XY network of seven spins with a mode that stretches two bonds

With Pauli matrices X, Y, Z, and no cut-off on the quanta, whose energy is the unit,
H = h + a†a + gV(a + a†), g = 0.2,
h = −0.25(X₁X₂ + Y₁Y₂ + X₂X₃ + Y₂Y₃ + X₂X₅ + Y₂Y₅ + X₃X₄ + Y₃Y₄ + X₃X₅ + Y₃Y₅ + X₃X₇ + Y₃Y₇ + X₅X₆ + Y₅Y₆),
V = X₁X₂ + Y₁Y₂ + X₃X₅ + Y₃Y₅.
Enclose the lowest energy E.

Bounds are rounded outwards (lower ones down, upper ones up). Gaps come from the printed numbers.

h has the lowest level −2.145. With |A|² = A†A, dropping |a + gV|² leaves h − 0.04V² ≥ −2.523, where
V² = 4 − 2(Z₁Z₂ + Z₃Z₅) + 2(X₁X₂X₃X₅ + X₁X₂Y₃Y₅ + Y₁Y₂X₃X₅ + Y₁Y₂Y₃Y₅).
The bound ignores the commutators
C = [h, V] = 0.5i(X₁Z₂Y₃ − Y₁Z₂X₃ + X₁Z₂Y₅ − Y₁Z₂X₅ − X₂Y₃Z₅ − X₂Z₃Y₅ + Y₂X₃Z₅ + Y₂Z₃X₅ − Z₃X₄Y₅ + Z₃Y₄X₅ + X₃Z₅Y₆ − Y₃Z₅X₆ + Z₃X₅Y₇ − Z₃Y₅X₇),
D = [V, C] = 2(X₂X₃ + Y₂Y₃ + X₂X₅ + Y₂Y₅) + X₃X₄ + Y₃Y₄ + X₃X₇ + Y₃Y₇ + X₅X₆ + Y₅Y₆ − 2(X₁Z₂X₃Z₅ + X₁Z₂Z₃X₅ + Y₁Z₂Y₃Z₅ + Y₁Z₂Z₃Y₅),
C†C = 3.5 − 0.5(Z₁Z₃ + Z₁Z₅ + Z₂Z₃ − X₂X₄ − Y₂Y₄ + Z₂Z₅ − X₂X₆ − Y₂Y₆ − X₂X₇ − Y₂Y₇ + Z₃Z₆ + Z₄Z₅ − X₄X₇ − Y₄Y₇ + Z₅Z₇) + X₃X₅ + Y₃Y₅ − 0.5(X₁Z₂Z₃X₄ + Y₁Z₂Z₃Y₄ − X₁Y₂X₃Y₅ − X₁Y₂Y₃X₅ − Y₁X₂X₃Y₅ − Y₁X₂Y₃X₅ + X₁Z₂Z₃X₇ + Y₁Z₂Z₃Y₇ + X₁Z₂Z₅X₆ + Y₁Z₂Z₅Y₆ − X₂X₃X₄X₅ − X₂X₃Y₄Y₅ − Y₂Y₃X₄X₅ − Y₂Y₃Y₄Y₅ − X₂X₃X₅X₆ − X₂Y₃X₅Y₆ − Y₂X₃Y₅X₆ − Y₂Y₃Y₅Y₆ − X₂X₃X₅X₇ − X₂X₃Y₅Y₇ − Y₂Y₃X₅X₇ − Y₂Y₃Y₅Y₇ − X₃X₄X₅X₆ − X₃Y₄Y₅X₆ − Y₃X₄X₅Y₆ − Y₃Y₄Y₅Y₆ − X₃X₅X₆X₇ − X₃Y₅X₆Y₇ − Y₃X₅Y₆X₇ − Y₃Y₅Y₆Y₇) + X₁X₂X₃X₅ − X₁X₂Z₃Z₅ + Y₁Y₂Y₃Y₅ − Y₁Y₂Z₃Z₅.

Eigenstates have ⟨[H, Va]⟩ = ⟨(C − V)a − gV²⟩ = 0. Adding cg times this and its adjoint turns the square into |a + g(1 − c)V − gcC|², and leaves h − g²[(1 + c²)V² − c(1 − c)D + c²C†C]. Its lowest level, a lower bound on E for any c, is at least −2.508 at c = 0.05, −2.500 at 0.1, −2.499 at 0.15, −2.503 at 0.2 and −2.514 at 0.25 (near the best of eleven values tried, 70 ms in all). For c = 0.15 the operator is
h − 0.0409V² + 0.0051D − 0.0009C†C.

The adiabatic bound works with the coordinate q = (a + a†)/2 instead. The zero-point energy of an oscillator of frequency κ gives a†a ≥ (1 − κ²)q² − (1 − κ)/2, and what is left can be minimized at each q. The lowest level of h + 0.4qV is concave in q, so it lies above its chords, and its slope is at most 1.6 in size. At q = −1, −0.8, …, 1 it is at least −3.312, −3.056, −2.81, −2.575, −2.353, −2.145, −1.955, −1.786, −1.662, −1.657, −1.741. With κ = 0.45 the worst piece is −2.072 + 1.23q + 0.7975q² − 0.275, at q ≈ −0.771, so E ≥ −2.822. A finer and wider grid gives −2.821 at κ = 0.45, and a coherent state at q = −0.6 gives E ≤ −2.449.

Ritz gives −2.387 with 1 quantum, −2.454 with 2 and −2.47245 with 4. From below, E ≥ x if every 128×128 pivot Fₙ = h + n − x − (n + 1)g²VFₙ₊₁⁻¹V is positive, where a completed square shows Fₙ ≥ n/2 for large n. With that and Ritz at 16 quanta, E is in [−2.4728614, −2.4728613] (0.3 s). Relative to the shift from h's level (≈ 0.328) the gaps are 15% (square), 8.0% (commutator) and 106% (adiabatic).

uncertified means | h | V² | D | C†C
lowest level at c = 0 | −2.10 | 10.44 | 8.79 | 11.82
at c = 0.15 | −2.10 | 10.58 | 8.57 | 11.75
Ritz state, with ⟨a†a⟩ ≈ 0.36 | −2.08 | 10.62 | 8.31 | 11.73

As g varies, with the lower bounds on the left:
g | square | commutator (c) | adiabatic (κ) | E | coherent state
0.05 | −2.166 | −2.165 (0.15) | −2.278 (0.88) | [−2.163, −2.162] | −2.160
0.1 | −2.232 | −2.225 (0.15) | −2.430 (0.75) | [−2.218, −2.217] | −2.210
0.15 | −2.348 | −2.333 (0.15) | −2.607 (0.6) | [−2.318, −2.317] | −2.302
0.2 | −2.523 | −2.499 (0.15) | −2.821 (0.45) | [−2.473, −2.472] | −2.449
0.3 | −3.098 | −3.059 (0.1) | −3.432 (0.2) | [−3.015, −3.014] | −2.986
0.4 | −4.031 | −3.989 (0.1) | −4.394 (0.1) | [−3.940, −3.939] | −3.920